Free energy of the spin-½ transverse-field Ising model on the bilayer trellis lattice with two types of bond at T = 3

The infinite bilayer trellis lattice has sites A, B, C and D in each cell (x,y). With a bare letter meaning cell 0, the bonds of type 1 are the translates of A–A(1,0), A–C, A–C(−1,0), A–C(0,−1), B–B(1,0), B–D, B–D(−1,0), B–D(0,−1), C–C(1,0) and D–D(1,0); those of type 2 are the translates of A–B and C–D. Each site has Pauli matrices X, Y, Z, and H is the sum of −XᵢXⱼ over bonds of type 1, (1/2) XᵢXⱼ over bonds of type 2 and −Zᵢ over sites. Bound f = −T ln tr e^(−H/T) per site.

Bounds are rounded outwards (lower ones down, upper ones up). Gaps and their scale Δ come from the printed numbers, and Δ is rounded up.

Cover the lattice with copies of a tile of N sites. The product of their Gibbs states gives Nf ≤ −T ln tr e^(−H_tile/T) + ⟨cut bonds⟩ (Gibbs–Bogoliubov).

The tile 1 = A, 2 = B, 3 = C, 4 = D has these levels.
even number of ↓: the characteristic polynomial has the factor E⁴ − 26E² + 89, and the levels are −4.684, −2.014, 0 (×4), 2.014, 4.684
odd number of ↓: −4, (−1 − √17)/2, (1 − √17)/2, −1, 1, (−1 + √17)/2, (1 + √17)/2, 4
With them unrounded, the trace is e^(1.56) + e^(4/3) + e^(0.85) + e^(0.67) + e^(0.52) + … ≈ 22.665, and the cut bonds average zero, so f ≤ −2.3406.

These are the bounds from the tiles found to keep the most squared coupling, with times that leave out that search.
N | bonds kept | f ≤ | time
4 | 4 of 12 | −2.3406 | <0.01 s
8 | 14 of 24 | −2.5136 | 0.02 s

Now order the sites by y, then x, then letter. Give each a shield, a few earlier sites, and let h be its bonds to earlier sites plus its field. By strong subadditivity, f is at least the mean over sites of ⟨h⟩ − T[S(site and shield) − S(shield)]. Each term alone is at least −T ln λmax(R), where R is e^(−h/T) traced over the site.
A has the earlier neighbours C(−1,0), A(−1,0), C(0,−1), and R has eigenvalues 2.226 (×6), 3.218 (×2). Its shield then grows by C(1,−1).
B has the earlier neighbours A, D(−1,0), B(−1,0), D(0,−1), and R has eigenvalues 2.141 (×6), 2.372 (×6), 2.861 (×2), 3.662 (×2).
C has the earlier neighbours A, C(−1,0), and R has eigenvalues 2.112 (×2), 2.582 (×2). Its shield then grows by C(1,−1), B.
D has the earlier neighbours C, B, D(−1,0), and R has eigenvalues 2.141 (×4), 2.372 (×2), 2.861 (×2). Its shield then grows by D(1,−1).
So −(3/4) ln(3.218 × 3.662 × 2.582 × 2.861) gives f ≥ −3.35. The Markov entropy decomposition instead minimizes that mean over density matrices that agree wherever their images under H's symmetries overlap, with shields grown to k sites. Its gap to the best tiling's f ≤ −2.5136 is given relative to Δ = 0.964, the most that the best lower bound lets f lie below −T ln 2.
k | unknown averages | f ≥ | gap/Δ | time
2 | 262 | −3.1423 | 65% | 0.9 s
3 | 300 | −3.1076 | 62% | 0.7 s
4 | 779 | −3.0426 | 55% | 2 s

These are some uncertified averages in the density matrices that attain those bounds.
average | k = 2 | k = 3 | k = 4
⟨XX⟩ on A, A(1,0) | 0.640 | 0.677 | 0.711
⟨XX⟩ on A, C | 0.732 | 0.715 | 0.713
⟨XX⟩ on A, C(0,−1) | 0.734 | 0.685 | 0.684
⟨XX⟩ on A, B | −0.732 | −0.722 | −0.705
⟨Z⟩ on A | 0.194 | 0.200 | 0.201
⟨XX⟩ on C(−1,0), C(0,−1) | 0.955 | 0.725 | 0.714
⟨XX⟩ on A(−1,0), C(0,−1) | 0.751 | 0.944 | 0.729
⟨XX⟩ on A, D(−1,0) | −0.956 | −0.916 | −0.696
⟨XX⟩ on A, B(−1,0) | −0.749 | −0.784 | −0.944

With translations as the only lattice symmetry, k = 2 gives −3.1598. For comparison, the high-temperature series −T ln 2 − (29/16)T⁻¹ − T⁻² − (247/384)T⁻³ is no bound. It is set beside the bounds on f here.
T | k = 2 ≥ | tiles ≤ | series
12 | −8.551 | −8.420 | −8.476
6 | −4.660 | −4.369 | −4.492
3 | −3.143 | −2.513 | −2.819
3/2 | −2.854 | −1.869 | −2.883
3/4 | −2.842 | −1.739 | −6.239